Replacing the long-range repulsion in a 10-dot piece of the triangular lattice by a short-range lower bound

The dots, with one orbital each, lie on a triangular grid:

   1
 2   3   4   5
       6   7   8   9
                10

The 15 nearest-neighbour bonds are 1–2–3–4–5, 6–7–8–9–10, 1–3, 3–6, 4–6, 4–7, 5–7, 5–8 and 8–10. The Hamiltonian is H = −t Σ hᵢⱼ + U Σ nᵢ↑nᵢ↓ + Σ Vᵢⱼnᵢnⱼ, where hᵢⱼ = Σσ (c†ᵢσ cⱼσ + h.c.) hops along a bond. Here t = 1 and U = 8, so energies are in units of t. The last sum has each pair of dots once. At r spacings apart, Vᵢⱼ is 1.6/r rounded to 0.01.

E₀ is the lowest energy of this finite extended Hubbard model with four electrons. How much of the repulsion can a short-range model keep, while staying below it as an operator?

Bounds are rounded outwards (lower ones down, upper ones up), and the uniform repulsion W is rounded down. Errors come from the printed numbers.

Up to one-body terms the repulsion is ½Σᵢⱼ Vᵢⱼnᵢnⱼ, with Vᵢᵢ = U. Its rows for inequivalent dots are:
dot 1: 8.00, 1.60, 1.60, 0.92, 0.60, 0.80, 0.60, 0.46, 0.37, 0.37
dot 2: 1.60, 8.00, 1.60, 0.80, 0.53, 0.92, 0.60, 0.44, 0.35, 0.37
dot 3: 1.60, 1.60, 8.00, 1.60, 0.80, 1.60, 0.92, 0.60, 0.44, 0.46
dot 4: 0.92, 0.80, 1.60, 8.00, 1.60, 1.60, 1.60, 0.92, 0.60, 0.60
dot 5: 0.60, 0.53, 0.80, 1.60, 8.00, 0.92, 1.60, 1.60, 0.92, 0.80

Put xᵢ = nᵢ − ρᵢ, with ρ = (0.43, 0.43, 0.41, 0.38, 0.35, 0.35, 0.38, 0.41, 0.43, 0.43) rounded from the symmetry-averaged density of H's numerical ground state, so that Σxᵢ = 0; all eigenvalues below are on such neutral vectors. If V − W is positive semidefinite on them, dropping ½x·(V − W)x can only lower the energy. This is Onsager's argument, and it leaves the repulsion W and a one-body potential. The simpler model's ground state, tried in the full H, also gives an upper bound. A uniform on-site W can be as large as V's least eigenvalue, 5.798, whose charge pattern is (0.11, 0.13, −0.47, 0.44, −0.24, 0.24, −0.44, 0.47, −0.13, −0.11). With W = 5.79, the dropped term's mean in H's numerical ground state is spread over V's eigenvectors as follows.

eigenvalue v | ⟨x²⟩ along it | ½(v − 5.79)⟨x²⟩
5.798 | 0.3492 | 0.001
6.013 | 0.3386 | 0.038
6.132 | 0.3501 | 0.060
6.344 | 0.3790 | 0.105
6.409 | 0.3876 | 0.120
6.639 | 0.3138 | 0.133
7.136 | 0.2438 | 0.164
8.534 | 0.1396 | 0.192
10.242 | 0.0804 | 0.179

A small semidefinite program then chooses, for each of three ranges, a W that is positive semidefinite on neutral vectors and makes that mean nearly least, and V − W ⪰ 0 is checked exactly after rounding. The table has one entry of each symmetry class where some W isn't 0.

dot or pair | V | W on-site | W up to one bond | W up to two bonds
1 | 8.00 | 6.33 | 7.27 | 7.58
2 | 8.00 | 6.32 | 7.21 | 7.62
3 | 8.00 | 5.67 | 7.36 | 7.38
4 | 8.00 | 5.74 | 6.45 | 7.11
5 | 8.00 | 6.02 | 6.70 | 7.15
1–2 | 1.60 | 0 | 0.95 | 1.25
1–3 | 1.60 | 0 | 1.05 | 1.13
2–3 | 1.60 | 0 | 1.04 | 1.16
3–4 | 1.60 | 0 | 0.62 | 0.87
3–6 | 1.60 | 0 | 0.69 | 0.91
4–5 | 1.60 | 0 | 0.47 | 0.76
4–6 | 1.60 | 0 | 0.35 | 0.79
4–7 | 1.60 | 0 | 0.36 | 0.74
1–4 | 0.92 | 0 | 0 | 0.30
1–6 | 0.80 | 0 | 0 | 0.24
2–4 | 0.80 | 0 | 0 | 0.21
2–6 | 0.92 | 0 | 0 | 0.37
3–5 | 0.80 | 0 | 0 | 0.10
3–7 | 0.92 | 0 | 0 | 0.19
5–6 | 0.92 | 0 | 0 | 0.13

Each interacting model's energy is certified by Cholesky factorization in every spin sector, in about 0.6 s. The best determinant found, which breaks spin symmetry with |n↑ − n↓| up to 0.41, gives −3.693, which is 0.702 above the last row's upper bound. Errors are measured from that bound, as shares of this correlation energy.

W | largest eigenvalue of V − W | dropped term's mean in H's state | Σ⟨nᵢ↑nᵢ↓⟩ in the simpler model | E₀ ≥ | E₀ ≤ | lower bound's error
none (Hartree) | 10.24 | 8.467 | 0.41 | −13.653 | −2.851 | 1319%
uniform on-site | 4.45 | 0.992 | 0.12 | −5.439 | −4.332 | 149%
on-site | 4.18 | 0.710 | 0.11 | −5.154 | −4.338 | 108%
up to one bond | 1.18 | 0.223 | 0.10 | −4.624 | −4.390 | 33%
up to two bonds | 0.13 | 0.061 | 0.10 | −4.457 | −4.395 | 8.8%
all of V | 0.00 | 0.000 | 0.10 | −4.396 | −4.395 | –

Cutting V off in the fluctuations x, while keeping the one-body potential, isn't safe. Taking U alone or U and the bonds' Vᵢⱼ as W leaves least eigenvalues of −2.20 and −2.41 in V − W, and gives energies of about −2.591 and −4.249, both above E₀.